Completing the square for a sum of exponentials

(a) A particle in three dimensions has H = −∇² + V with V = −60e^(−r) + 2e^(−2r) (ħ²/2m = 1). E₀ is its lowest energy. Bound E₀ from below by factorizing H, and from above by a trial state.
(b) As in (a), with V = −60e^(−r) + 16e^(−2r).

Bounds are rounded outwards (lower ones down, upper ones up). Gaps, and the percentages by which bounds miss, come from the rounded numbers as printed.

(a) The ground state has no node, so work among s states. On u = rψ, with u(0) = 0, H acts as −u″ + Vu. Put z = 1 − e^(−r) ∈ (0, 1), so that z′ = 1 − z and V = −58 + 56z + 2z².

For real W(r), integrating ‖u′ + Wu‖² by parts gives H = A†A + U, with A = d/dr + W and U = V + W′ − W² (it is enough to treat u that vanish near r = 0). As A†A ≥ 0, E₀ ≥ inf U, and a number lies under U if the difference can be written with no negative term.

With W = a/z, U = −(a² + a)/z² + a/z − 58 + 56z + 2z², and inf U is largest near a = −0.404. For W = −1/(2z),
  W′ = 1/(2z²) − 1/(2z) and W² = 1/(4z²)
  U = 1/(4z²) − 1/(2z) − 58 + 56z + 2z²
  z²(U + 873/20) = 1/4 − z/2 − 287z²/20 + 56z³ + 2z⁴ = (z − 1/5)²(557/100 + 284z/5 + 2z²) + (68/25)(z − 1/10)² ≥ 0
so E₀ ≥ −873/20 = −43.65.

With W = a/z + bz, U = −(a² + a)/z² + a/z − 2ab + b − 58 + (56 − b)z + (2 − b²)z², and inf U is largest near a = −0.696 and b = 6.40. For W = 19z/3 − 2/(3z),
  W′ = 2/(3z²) − 2/(3z) + 19/3 − 19z/3 and W² = 4/(9z²) − 76/9 + 361z²/9
  U = 2/(9z²) − 2/(3z) − 389/9 + 149z/3 − 343z²/9
  z²(U + 33) = 2/9 − 2z/3 − 92z²/9 + 149z³/3 − 343z⁴/9 = (z − 1/5)²[(1 − z)(166/45 + 343z/9) + 311/225] + (109/5625 − 17z/1125) ≥ 0
so E₀ ≥ −33.

Upper bound. The mean energy of any trial state is at least E₀. The state u = z e^(−ar) has ⟨zⁿ⁺¹⟩/⟨zⁿ⟩ = (n + 3)/(2a + n + 3), and kinetic energy a(a + 1). So ⟨H⟩ = a(a + 1) − 58 + 168/(2a + 3) + 12/((a + 2)(2a + 3)), which has a minimum near a = 2.38, and a = 2 gives E₀ ≤ 6 − 58 + 24 + 3/7 = −193/7 < −27.571.

A more flexible state does better. Take u = (1 + 13z/2)φ with φ = z e^(−7r/2), so that u′/φ = 1/z + 17/2 − 143z/4. Averaging over the normalized φ², ⟨zⁿ⁺¹⟩/⟨zⁿ⟩ = (n + 3)/(n + 10), so ⟨1/z²⟩ = 36, ⟨1/z⟩ = 9/2, ⟨z⟩ = 3/10, ⟨z²⟩ = 6/55, ⟨z³⟩ = 1/22 and ⟨z⁴⟩ = 3/143. Then
  norm = ⟨1 + 13z + 169z²/4⟩ = 1 + 39/10 + 507/110 = 523/55
  kinetic = ⟨1/z² + 17/z + 3/4 − 2431z/4 + 20449z²/16⟩ = 36 + 153/2 + 3/4 − 7293/40 + 5577/40 = 1407/20
  potential = ⟨−58 − 698z − 3441z²/2 + 2392z³ + 169z⁴/2⟩ = −58 − 1047/5 − 10323/55 + 1196/11 + 39/22 = −7581/22
and E₀ ≤ (1407/20 − 7581/22)/(523/55) = −60333/2092 < −28.839.

So −33.000 ≤ E₀ ≤ −28.839, a gap of 14% of the binding energy. Numerically (uncertified) E₀ ≈ −28.9349. On the same scale the lower bounds −43.650 and −33.000 miss it by 51% and 14%, and the upper bounds −27.571 and −28.839 by 4.7% and 0.33%. In the numerical state, and for the last W, ⟨A†A⟩ makes up 14% of E₀ + 33 and ⟨U + 33⟩ the other 86%.

(b) Put z = 1 − e^(−r) ∈ (0, 1), so that z′ = 1 − z and V = −44 + 28z + 16z².

With W = a/z, U = −(a² + a)/z² + a/z − 44 + 28z + 16z², and inf U is largest near a = −0.389. For W = −1/(2z),
  W′ = 1/(2z²) − 1/(2z) and W² = 1/(4z²)
  U = 1/(4z²) − 1/(2z) − 44 + 28z + 16z²
  z²(U + 35) = 1/4 − z/2 − 9z² + 28z³ + 16z⁴ = z(z − 1/4)²(36 + 16z) + 8(z − 11/64)² + 7/512 ≥ 0
so E₀ ≥ −35.

With W = a/z + bz, U = −(a² + a)/z² + a/z − 2ab + b − 44 + (28 − b)z + (16 − b²)z², and inf U is largest near a = −0.755 and b = 5.77. For W = 17z/3 − 2/(3z),
  W′ = 2/(3z²) − 2/(3z) + 17/3 − 17z/3 and W² = 4/(9z²) − 68/9 + 289z²/9
  U = 2/(9z²) − 2/(3z) − 277/9 + 67z/3 − 145z²/9
  z²(U + 51/2) = 2/9 − 2z/3 − 95z²/18 + 67z³/3 − 145z⁴/9 = (z − 1/4)²[(1 − z)(11/6 + 145z/9) + 101/144] + (1/3)(z − 7/16)² ≥ 0
so E₀ ≥ −51/2 = −25.5.

With W = a/z + b + kz + sz², U = −(a² + a)/z² + (a − 2ab)/z − 2ak − b² + k − 44 + (−2as − 2bk − k + 2s + 28)z + (−2bs − k² − 2s + 16)z² − 2ksz³ − s²z⁴, and inf U is largest near a = −1.00, b = 0.582, k = 6.25 and s = −1.15. For W = −1/z + 7/12 + 25z/4 − 7z²/6,
  W′ = 1/z² − 1/z + 25/4 − 103z/12 + 7z²/3 and W² = 1/z² − 7/(6z) − 1751/144 + 77z/8 + 5429z²/144 − 175z³/12 + 49z⁴/36
  U = 1/(6z) − 3685/144 + 235z/24 − 2789z²/144 + 175z³/12 − 49z⁴/36
  z(U + 352/15) = 1/6 − 1529z/720 + 235z²/24 − 2789z³/144 + 175z⁴/12 − 49z⁵/36 = (z − 1/2)²[(z − 1/5)²(8539/2520 − 49z/36) + (2601/280)(z − 181/765)²] + (1/40)(z − 1/3)² ≥ 0
so E₀ ≥ −352/15 > −23.467.

Upper bound. The state u = z e^(−ar) has ⟨zⁿ⁺¹⟩/⟨zⁿ⟩ = (n + 3)/(2a + n + 3), and kinetic energy a(a + 1). So ⟨H⟩ = a(a + 1) − 44 + 84/(2a + 3) + 96/((a + 2)(2a + 3)), which has a minimum near a = 2.05, and a = 2 gives E₀ ≤ 6 − 44 + 12 + 24/7 = −158/7 < −22.571.

A more flexible state does better. Take u = (1 + 5z)φ with φ = z e^(−3r), so that u′/φ = 1/z + 6 − 25z. Averaging over the normalized φ², ⟨zⁿ⁺¹⟩/⟨zⁿ⟩ = (n + 3)/(n + 9), so ⟨1/z²⟩ = 28, ⟨1/z⟩ = 4, ⟨z⟩ = 1/3, ⟨z²⟩ = 2/15, ⟨z³⟩ = 2/33 and ⟨z⁴⟩ = 1/33. Then
  norm = ⟨1 + 10z + 25z²⟩ = 1 + 10/3 + 10/3 = 23/3
  kinetic = ⟨1/z² + 12/z − 14 − 300z + 625z²⟩ = 28 + 48 − 14 − 100 + 250/3 = 136/3
  potential = ⟨−44 − 412z − 804z² + 860z³ + 400z⁴⟩ = −44 − 412/3 − 536/5 + 1720/33 + 400/33 = −12336/55
and E₀ ≤ (136/3 − 12336/55)/(23/3) = −29528/1265 < −23.342.

So −23.467 ≤ E₀ ≤ −23.342, a gap of 0.61% of the zero-point energy (20.6). Numerically (uncertified) E₀ ≈ −23.4377. On the same scale the lower bounds −35.000, −25.500 and −23.467 miss it by 56%, 10% and 0.14%, and the upper bounds −22.571 and −23.342 by 4.2% and 0.46%. In the numerical state, and for the last W, ⟨A†A⟩ makes up under 1% of E₀ + 352/15 and ⟨U + 352/15⟩ the rest.